Closed-walk bounds for the Kitaev model on a bond-depleted square-octagon lattice, K = (1, 1, 1, 1)

Spins 1/2, with their three Pauli matrices Γ, sit on an infinite square-octagon lattice with 1/12 of its bonds removed. Its 2D cell has eight sites (A1 to A4, B1, B2, C1, C2), and A3(−1,0) is A3 shifted by (−1,0) cells. Each cell's eleven bonds form four symmetry classes:
class 1, K₁ = 1: A1–B1, A2–B1, A3–B2, A4–B2 (making three-site paths)
class 2, K₂ = 1: A1–C1, A2–C1, A3–C2, A4–C2 (making three-site paths)
class 3, K₃ = 1: B1–B2 (making dimers)
class 4, K₄ = 1: A1–A3(−1,0), A2–A4(0,1) (making dimers)
A site uses a different Γ for each of its bonds in H = Σ K ΓᵢΓⱼ. Bound the ground-state energy per site, e, without assuming a flux sector.

Bounds are rounded outwards (lower ones down, upper ones up), and any percentage after “over” down. Gaps come from the printed bounds.

Kitaev's mapping turns H into free Majorana fermions with conserved bond signs uᵢⱼ = −uⱼᵢ = ±1. For the best signs, e = −⟨|ε|⟩/2, averaged over the eigenvalues ε of Mᵢⱼ = iKuᵢⱼ. Row sums show |ε| ≤ 3. The moments μₙ = ⟨εⁿ⟩ count closed walks, and odd loops cancel against their reverses. Let w₁ be the mean product of iu around these loops, from −1 (π flux) to 1:
w₁: A1–B1–A2–C1, two squares a cell
With ΣK² = 3 at A1, 3 at B1 and 2 at C1,
  μ₂ = 11/4
  μ₄ = 51/4 + 2w₁
  μ₆ = 275/4 + 21w₁
  μ₈ = 1603/4 + 176w₁

Cauchy–Schwarz gives e ≥ −√μ₂/2 ≥ −0.8292. An even polynomial that touches t = |ε| from above at 1 and 2 uses more:
  44 + 75t² − 12t⁴ + t⁶ − 108t = (t − 1)²(t − 2)²(11 + 6t + t²) ≥ 0.
Averaging gives 108⟨|ε|⟩ ≤ 166 − 3w₁, which is at most 169, at w₁ = −1. So e ≥ −169/216 > −0.7825.

For a trial sector, take u = 1 along each bond as listed, but −1 on A3–B2 and A2–C1, repeated in every cell. Then w₁ = −1, and this sector has μ₄ = 43/4 and μ₆ = 191/4. Hölder's inequality gives e ≤ −√(μ₂³/μ₄)/2 ≤ −0.6954, and polynomials under |ε| of degree 8, 12, 16, 20 and 60 give −0.7509, −0.7669, −0.7711, −0.7729 and −0.7741. An uncertified band sum is −0.7741.

Any even polynomial above |ε| on [0, 3] bounds e from below once every loop is given its worst flux. A linear program picks one of each degree, and Sturm's theorem checks it. The last two columns describe the uncertified optimum, and like the gap they use the loop relations.
degree | loop types | e ≥ | with loop relations | relative gap to −0.7741 | touches at t | w₁
2 | 0 | −0.8292 | −0.8292 | 7.1% | 1.7 | –
4 | 1 | −0.8051 | −0.8051 | 4.0% | 1.5, 3.0 | −1
6 | 1 | −0.7804 | −0.7804 | 0.81% | 1.0, 2.2 | −1
8 | 1 | −0.7785 | −0.7785 | 0.57% | 1.0, 2.1, 3.0 | −1
10 | 3 | −0.7757 | −0.7757 | 0.21% | 0.9, 1.8, 2.3 | −1
12 | 3 | −0.7754 | −0.7754 | 0.17% | 0.8, 1.7, 2.2, 3.0 | −1
14 | 7 | −0.7750 | −0.7746 | 0.065% | 0.7, 1.3, 2.0, 2.3 | −1
16 | 14 | −0.7750 | −0.7745 | 0.052% | 0.7, 1.3, 2.0, 2.3, 3.0 | −1
18 | 27 | −0.7750 | −0.7744 | 0.039% | 0.7, 1.2, 1.8, 2.1, 2.3 | −1
20 | 38 | −0.7750 | −0.7743 | 0.026% | 0.7, 1.1, 1.7, 2.1, 2.3, 3.0 | −1
The 1256 loop relations at degree 20 are among the linear inequalities that follow when two loops' signs fix that of a third.

The best lower bound is the table's entry for degree 20 with loop relations, from a separate polynomial that isn't printed. So −0.7743 ≤ e ≤ −0.7741. At degree 20 with the loop relations, w₁ ≥ −0.99 would force e ≥ −0.7740, so over 99% of those squares have π flux.